Contact wells on a network of wires

(a) A network has the vertices A, B, C, wires of lengths AB = 2 and AC = 1, and one infinite lead at A and one infinite lead at C. A continuous ψ on it has the energy ∫ψ′² − Σgᵢψ(i)², with g = (3/2, 1/2, 1/2) at the vertices. Enclose the lowest energy E₀.
(b) As in (a), with g = (3/2, 1/2, 1).
(c) As in (a), with g = (3/2, 1/2, 2).

Bounds are rounded outwards (lower ones down, upper ones up). Gaps and percentages come from the rounded numbers as printed.

(a) At fixed values v on the wells, the least ∫(ψ′² + κ²ψ²) is κv·Mv. A stretch of length L adds coth κL to M's diagonal at both ends and −1/sinh κL between them, and a half-line adds 1. So E₀ ≥ −κ² exactly when κM − diag g ≥ 0, and as no off-diagonal entry is positive it is enough that κ(Mv)ᵢ ≥ gᵢvᵢ for one positive v. Rational e^κ makes M rational.

κ = ln(5/2) gives (coth, 1/sinh) = (29/21, 20/21) for L = 1 and (641/609, 200/609) for L = 2. With v = (1, 1, 1),
  (437/203) ln(5/2) ≥ 3/2, as (Mv)₁ = 697/203 − 200/609 − 20/21 = 437/203
  (21/29) ln(5/2) ≥ 1/2, as (Mv)₂ = −200/609 + 641/609 = 21/29
  (10/7) ln(5/2) ≥ 1/2, as (Mv)₃ = −20/21 + 50/21 = 10/7
so E₀ ≥ −ln²(5/2) > −0.840.

κ = ln 2 gives (coth, 1/sinh) = (5/3, 4/3) for L = 1 and (17/15, 8/15) for L = 2. With v = (10, 13, 7),
  (326/15) ln 2 ≥ 15, as (Mv)₁ = 38 − 104/15 − 28/3 = 326/15
  (47/5) ln 2 ≥ 13/2, as (Mv)₂ = −16/3 + 221/15 = 47/5
  (16/3) ln 2 ≥ 7/2, as (Mv)₃ = −40/3 + 56/3 = 16/3
so E₀ ≥ −ln²2 > −0.481.

κ = ln(9/5) gives (coth, 1/sinh) = (53/28, 45/28) for L = 1 and (3593/2968, 2025/2968) for L = 2. Then v = (1, 1, 1) has Mv = (673/371, 28/53, 9/7), and κv·Mv = (673/371 + 28/53 + 9/7) ln(9/5) < 3/2 + 1/2 + 1/2 = Σgv². So E₀ ≤ −ln²(9/5) < −0.345.

So −0.481 ≤ E₀ ≤ −0.345, a gap of 29% of |E₀|. Numerically (uncertified) E₀ ≈ −0.4746. On the same scale the lower bounds −0.840 and −0.481 miss it by 77% and 1.3%, and the upper by 27%.

(b) κ = ln(11/5) gives (coth, 1/sinh) = (73/48, 55/48) for L = 1 and (7633/7008, 3025/7008) for L = 2. With v = (1, 1, 1),
  (1187/584) ln(11/5) ≥ 3/2, as (Mv)₁ = 8433/2336 − 3025/7008 − 55/48 = 1187/584
  (48/73) ln(11/5) ≥ 1/2, as (Mv)₂ = −3025/7008 + 7633/7008 = 48/73
  (11/8) ln(11/5) ≥ 1, as (Mv)₃ = −55/48 + 121/48 = 11/8
so E₀ ≥ −ln²(11/5) > −0.622.

κ = ln 2 gives (coth, 1/sinh) = (5/3, 4/3) for L = 1 and (17/15, 8/15) for L = 2. Then v = (1, 1, 1) has Mv = (29/15, 3/5, 4/3), and κv·Mv = (29/15 + 3/5 + 4/3) ln 2 < 3/2 + 1/2 + 1 = Σgv². So E₀ ≤ −ln²2 < −0.480.

So −0.622 ≤ E₀ ≤ −0.480, a gap of 25% of |E₀|. Numerically (uncertified) E₀ ≈ −0.5657. On the same scale the lower bound misses it by 10%, and the upper by 15%.

(c) κ = ln 4 gives (coth, 1/sinh) = (17/15, 8/15) for L = 1 and (257/255, 32/255) for L = 2. With v = (1, 1, 1),
  (211/85) ln 4 ≥ 3/2, as (Mv)₁ = 267/85 − 32/255 − 8/15 = 211/85
  (15/17) ln 4 ≥ 1/2, as (Mv)₂ = −32/255 + 257/255 = 15/17
  (8/5) ln 4 ≥ 2, as (Mv)₃ = −8/15 + 32/15 = 8/5
so E₀ ≥ −ln²4 > −1.922.

κ = ln 3 gives (coth, 1/sinh) = (5/4, 3/4) for L = 1 and (41/40, 9/40) for L = 2. With v = (1, 1, 2),
  (31/20) ln 3 ≥ 3/2, as (Mv)₁ = 131/40 − 9/40 − 3/2 = 31/20
  (4/5) ln 3 ≥ 1/2, as (Mv)₂ = −9/40 + 41/40 = 4/5
  (15/4) ln 3 ≥ 4, as (Mv)₃ = −3/4 + 9/2 = 15/4
so E₀ ≥ −ln²3 > −1.207.

κ = ln(11/4) gives (coth, 1/sinh) = (137/105, 88/105) for L = 1 and (14897/14385, 3872/14385) for L = 2. Then v = (1, 0, 2) has Mv = (23939/14385, −3872/14385, 132/35), and κv·Mv = (23939/14385 + 264/35) ln(11/4) < 3/2 + 8 = Σgv². So E₀ ≤ −ln²(11/4) < −1.023.

So −1.207 ≤ E₀ ≤ −1.023, a gap of 17% of |E₀|. Numerically (uncertified) E₀ ≈ −1.0893. On the same scale the lower bounds −1.922 and −1.207 miss it by 76% and 11%, and the upper by 6.1%.